A ladder of bounds on the lowest ¹Σ⁺, ³Σ⁺ and ³Π levels of two electrons on three charges 2/3 (line with spacings R and 5R/4, R = 2 bohr)

Two electrons move in the continuum around fixed point charges: X(1), X(2) and X(3) lie on a line in that order, with spacings R and 5R/4, where R = 2. In atomic units Ĥ = h₁ + h₂ + 1/r₁₂, with h = −∇²/2 − (2/3)/r_X(1) − (2/3)/r_X(2) − (2/3)/r_X(3). Energies omit the Coulomb energy among the centres, (4/9)/2 + (4/9)/2.5 + (4/9)/4.5 ≈ 0.499. The point group is C∞v, of whose rotations about the z axis only multiples of 45° are used to sort the states. In each of the sectors ¹Σ⁺ (totally symmetric), ³Σ⁺ and ³Π (transforming like x), the levels are E₀ ≤ E₁ ≤ …, with each multiplet counted once. Enclose E₀.

Bounds are rounded outwards (lower ones and ρ down, upper ones up). Percentage gaps come from the printed numbers.

The simplest bound unites the centres. With the hydrogen-like g_A = −∇²/2 − 2/r_A, h = (1/3)g_X(1) + (1/3)g_X(2) + (1/3)g_X(3), so dropping the repulsion and filling each g's shells gives at least −4 for singlets (1s²) and −2.5 for triplets (1s 2s). The states of h below −0.096 are counted by the eigenvalues above 1 of its Birman–Schwinger kernel. Expanding that in 1518 Sturmians, with a bound on the rest, shows that eigenvalue number 31 is at most 0.962, so there are only 30: 10×σ + 6×π + 3×δ + φ. Gaussian orbitals |i⟩ approximate those, and 5×σ + 3×π + δ more allow for correlation. Bounds on their residuals prove h ≥ Σ eᵢ|i⟩⟨i| − 0.096(1 − P), where P projects on all 43. These are the main ones used below, with their radius about the centre of charge, their mean inverse distance from each kind of centre (which shows where they sit) and their e:

orbital | √⟨r²⟩ | ⟨1/r_X(1)⟩ | ⟨1/r_X(2)⟩ | ⟨1/r_X(3)⟩ | e
1σ | 2.04 | 0.56 | 0.77 | 0.41 | −0.8051
2σ | 2.96 | 0.49 | 0.41 | 0.60 | −0.5659
1π | 3.78 | 0.29 | 0.34 | 0.28 | −0.3653
3σ | 4.31 | 0.35 | 0.44 | 0.32 | −0.3429
4σ | 5.1 | 0.28 | 0.25 | 0.27 | −0.2675
2π | 5.6 | 0.22 | 0.22 | 0.23 | −0.2261
5σ | 6.9 | 0.20 | 0.19 | 0.22 | −0.2245
3π | 8.2 | 0.16 | 0.17 | 0.15 | −0.1812
4π | 9.1 | 0.13 | 0.13 | 0.13 | −0.1295

¹Σ⁺ has 15·16/2 (σ⊗σ) + 9·10/2 (π⊗π) + 4·5/2 (δ⊗δ) + 1·2/2 (φ⊗φ) = 176 configurations. ³Σ⁺ has 15·14/2 (σ⊗σ) + 9·8/2 (π⊗π) + 4·3/2 (δ⊗δ) = 147 configurations. ³Π has 15·9 (σ⊗π) + 9·4 (π⊗δ) + 4·1 (δ⊗φ) = 175 configurations. Without repulsion a configuration has its bare energy, the sum of its e. A state with an electron outside P is only known to lie above −0.8051 − 0.096 = −0.9011, a ceiling on every bound from these orbitals. Bazley's projection restores part of the repulsion: by Cauchy–Schwarz, 1/r₁₂ is at least the operator that is (Q r₁₂ Q)⁻¹ on a set Q of configurations and 0 elsewhere, so that replacement lowers every level.

Alone in Q, a configuration is lifted by 1/⟨r₁₂⟩, which is less than its true ⟨1/r₁₂⟩, while the others stay at their bare energies. The lowest few are:

sector | configuration | bare | ⟨r₁₂⟩ | bare + 1/⟨r₁₂⟩ | ⟨1/r₁₂⟩
¹Σ⁺ | (1σ)² | −0.8051 − 0.8051 = −1.6102 | 2.577 | −1.22 | 0.514
¹Σ⁺ | 1σ 2σ | −0.8051 − 0.5659 = −1.3710 | 2.755 | −1.01 | 0.482
¹Σ⁺ | 1σ 3σ | −0.8051 − 0.3429 = −1.1480 | 4.175 | −0.91 | 0.375
¹Σ⁺ | (2σ)² | −0.5659 − 0.5659 = −1.1318 | 3.685 | −0.86 | 0.396
³Σ⁺ | 1σ 2σ | −0.8051 − 0.5659 = −1.3710 | 3.919 | −1.12 | 0.294
³Σ⁺ | 1σ 3σ | −0.8051 − 0.3429 = −1.1480 | 4.409 | −0.92 | 0.270
³Σ⁺ | 1σ 4σ | −0.8051 − 0.2675 = −1.0726 | 5.138 | −0.88 | 0.230
³Σ⁺ | 1σ 5σ | −0.8051 − 0.2245 = −1.0296 | 6.811 | −0.88 | 0.175
³Π | 1σ 1π | −0.8051 − 0.3653 = −1.1704 | 4.199 | −0.93 | 0.279
³Π | 1σ 2π | −0.8051 − 0.2261 = −1.0312 | 5.600 | −0.85 | 0.211
³Π | 1σ 3π | −0.8051 − 0.1812 = −0.9863 | 7.955 | −0.86 | 0.156
³Π | 1σ 4π | −0.8051 − 0.1295 = −0.9346 | 8.819 | −0.82 | 0.131

With Q made of all configurations of the lowest orbitals (27 s in all), each sector's first two levels are bounded as follows:

orbitals | size of Q in ¹Σ⁺ | E₀ ≥ | E₁ ≥ | size of Q in ³Σ⁺ | E₀ ≥ | E₁ ≥ | size of Q in ³Π | E₀ ≥ | E₁ ≥
1 | 1 | −1.3710 | −1.2222 | 0 | −1.3710 | −1.1480 | 0 | −1.1704 | −1.0312
2 | 3 | −1.2201 | −1.1480 | 1 | −1.1480 | −1.1159 | 0 | −1.1704 | −1.0312
4 | 4 | −1.2177 | −1.1480 | 1 | −1.1480 | −1.1159 | 2 | −1.0312 | −0.9863
5 | 7 | −1.2133 | −1.0726 | 3 | −1.1095 | −1.0726 | 3 | −1.0312 | −0.9863
8 | 13 | −1.2128 | −1.0296 | 7 | −1.1089 | −1.0296 | 8 | −0.9863 | −0.9346
13 | 22 | −1.2116 | −1.0015 | 13 | −1.1075 | −0.9741 | 18 | −0.9346 | −0.9325
18 | 47 | −1.2106 | −1.0009 | 34 | −1.1069 | −0.9302 | 36 | −0.9323 | −0.9307
30 | 83 | −1.2097 | −1.0000 | 63 | −1.1061 | −0.9298 | 81 | −0.9319 | ceiling
36 | 117 | −1.2081 | −0.9943 | 93 | −1.1035 | −0.9292 | 116 | −0.9312 | ceiling
43 | 176 | −1.2005 | −0.9903 | 147 | −1.1014 | −0.9274 | 175 | −0.9292 | ceiling

For a normalized ψ of K symmetrized correlated Gaussians, λ = ⟨Ĥ⟩ is an upper bound and r = (Ĥ − λ)ψ is the residual. If λ < ρ ≤ E₁, then (Ĥ − E₀)(Ĥ − ρ) ≥ 0, which gives Temple's E₀ ≥ λ − ‖r‖²/(ρ − λ). Even with half its kinetic energy, h is certified to stay above −1.1. So with T the electrons' kinetic energy and any s > 0, Ĥ + c ≥ (T + s)/2 for c = 2.2 + s/2. Dividing the product by Ĥ + c discounts the residual's short wavelengths, and gives the weighted bound E₀ ≥ λ − μ(ρ + c)/(ρ − λ) for a certified μ ≥ 2⟨r|(T + s)⁻¹|r⟩. Both norms are rounded up far enough to cover the rounding of λ.

¹Σ⁺ has ρ = −0.991, s = 0.5 and c = 2.45:

K | λ | ‖r‖² | μ | Temple's bound | weighted bound | seconds
4 | −1.165 | 0.205 | 0.0556 | −2.35 | −1.632 | 0.2
8 | −1.183 | 0.152 | 0.0202 | −1.975 | −1.337 | 0.5
16 | −1.1905 | 0.0946 | 0.00561 | −1.665 | −1.2316 | 1.1
32 | −1.19249 | 0.0501 | 0.00124 | −1.442 | −1.20147 | 2.2
64 | −1.19292 | 0.0226 | 0.000160 | −1.305 | −1.19408 | 4.7
128 | −1.192977 | 0.00855 | 1.41×10⁻⁵ | −1.2354 | −1.193079 | 15
256 | −1.1929816 | 0.00279 | 1.44×10⁻⁶ | −1.2068 | −1.1929921 | 49

In the last row ρ − λ = 0.2019816, so the weighted bound subtracts 1.44×10⁻⁶·1.459/0.2019816 ≤ 0.0000105.

³Σ⁺ has ρ = −0.928, s = 0.5 and c = 2.45:

K | λ | ‖r‖² | μ | Temple's bound | weighted bound | seconds
4 | −1.071 | 0.188 | 0.0444 | −2.39 | −1.544 | 0.1
8 | −1.0914 | 0.132 | 0.0159 | −1.900 | −1.2396 | 0.3
16 | −1.0967 | 0.0860 | 0.00529 | −1.607 | −1.1445 | 0.6
32 | −1.09887 | 0.0496 | 0.00104 | −1.390 | −1.10814 | 1.5
64 | −1.09924 | 0.0194 | 0.000132 | −1.213 | −1.10042 | 3.4
128 | −1.0992878 | 0.00812 | 1.13×10⁻⁵ | −1.1467 | −1.0993883 | 11
256 | −1.0992914 | 0.00295 | 1.37×10⁻⁶ | −1.1166 | −1.0993036 | 39

In the last row ρ − λ = 0.1712914, so the weighted bound subtracts 1.37×10⁻⁶·1.522/0.1712914 ≤ 0.0000122.

³Π has ρ = −0.902, s = 0.5 and c = 2.45 (its Gaussians also reach ³Φ, which Bazley's bound puts above −0.9011):

K | λ | ‖r‖² | μ | Temple's bound | weighted bound | seconds
4 | −0.911 | 0.104 | 0.0252 | −12.5 | −5.246 | 0.3
8 | −0.9223 | 0.0689 | 0.00870 | −4.32 | −1.5858 | 0.6
16 | −0.9264 | 0.0445 | 0.00263 | −2.76 | −1.0933 | 1.2
32 | −0.9275 | 0.0249 | 0.000597 | −1.904 | −0.9638 | 2.6
64 | −0.92776 | 0.0112 | 0.000117 | −1.363 | −0.93480 | 6.2
128 | −0.92780 | 0.00486 | 2.46×10⁻⁵ | −1.117 | −0.92928 | 16
256 | −0.927813 | 0.00270 | 7.00×10⁻⁶ | −1.033 | −0.928233 | 61

In the last row ρ − λ = 0.025813, so the weighted bound subtracts 7.00×10⁻⁶·1.548/0.025813 ≤ 0.000420.

Here are the lower bounds together. In brackets is each one's gap to the best upper bound, relative to the ionization energy (the ion's ground energy, from a separate trial function, less this level's upper bound: −0.805 + 1.192 = 0.387 for ¹Σ⁺, −0.805 + 1.099 = 0.294 for ³Σ⁺, −0.805 + 0.927 = 0.122 for ³Π).

method | ¹Σ⁺ | ³Σ⁺ | ³Π
united centres | −4 (725%) | −2.5 (476%) | −2.5 (1289%)
bare | −1.6102 (108%) | −1.3710 (92%) | −1.1704 (199%)
Bazley, one configuration | −1.3710 (46%) | −1.1480 (17%) | −1.0312 (85%)
Bazley, 43 orbitals | −1.2005 (1.9%) | −1.1014 (0.72%) | −0.9292 (1.1%)
Temple | −1.2068 (3.6%) | −1.1166 (5.9%) | −1.033 (86%)
weighted | −1.1929921 (0.0027%) | −1.0993036 (0.0041%) | −0.928233 (0.34%)
E₀ ∈ | [−1.1929921, −1.1929816] | [−1.0993036, −1.0992914] | [−0.928233, −0.927813]

³Σ⁺ − ¹Σ⁺ is in [0.0936780, 0.0937007], and the first row whose bound on ³Σ⁺ proves that order is "Bazley, one configuration". ³Π − ¹Σ⁺ is in [0.2647486, 0.2651791], and the first row whose bound on ³Π proves that order is "bare". Adding at most 0.499 for the centres puts ¹Σ⁺ below −0.693, at least 0.248 below separated centres with one 1s electron on a charge 2/3 and one 1s electron on another charge 2/3 (−2/9 − 2/9 = −4/9), which is not the only way to break up. Adding at most 0.499 for the centres puts ³Σ⁺ below −0.600, at least 0.155 below separated centres with one 1s electron on a charge 2/3 and one 1s electron on another charge 2/3. The lowest triplet is ³Σ⁺, as the same methods give ³Π ≥ −0.928233 and at least −0.9011 in every other sector. The last trial functions have these means, which are not bounds (Σ runs over the electrons, and equivalent centres are averaged):

state | kinetic energy | r₁₂ | 1/r₁₂ | Σ1/r_X(1) | Σ1/r_X(2) | Σ1/r_X(3)
¹Σ⁺ | 0.555 | 3.65 | 0.337 | 1.008 | 1.229 | 0.892
³Σ⁺ | 0.677 | 4.52 | 0.250 | 1.009 | 1.047 | 0.984
³Π | 0.452 | 5.81 | 0.202 | 0.769 | 0.975 | 0.629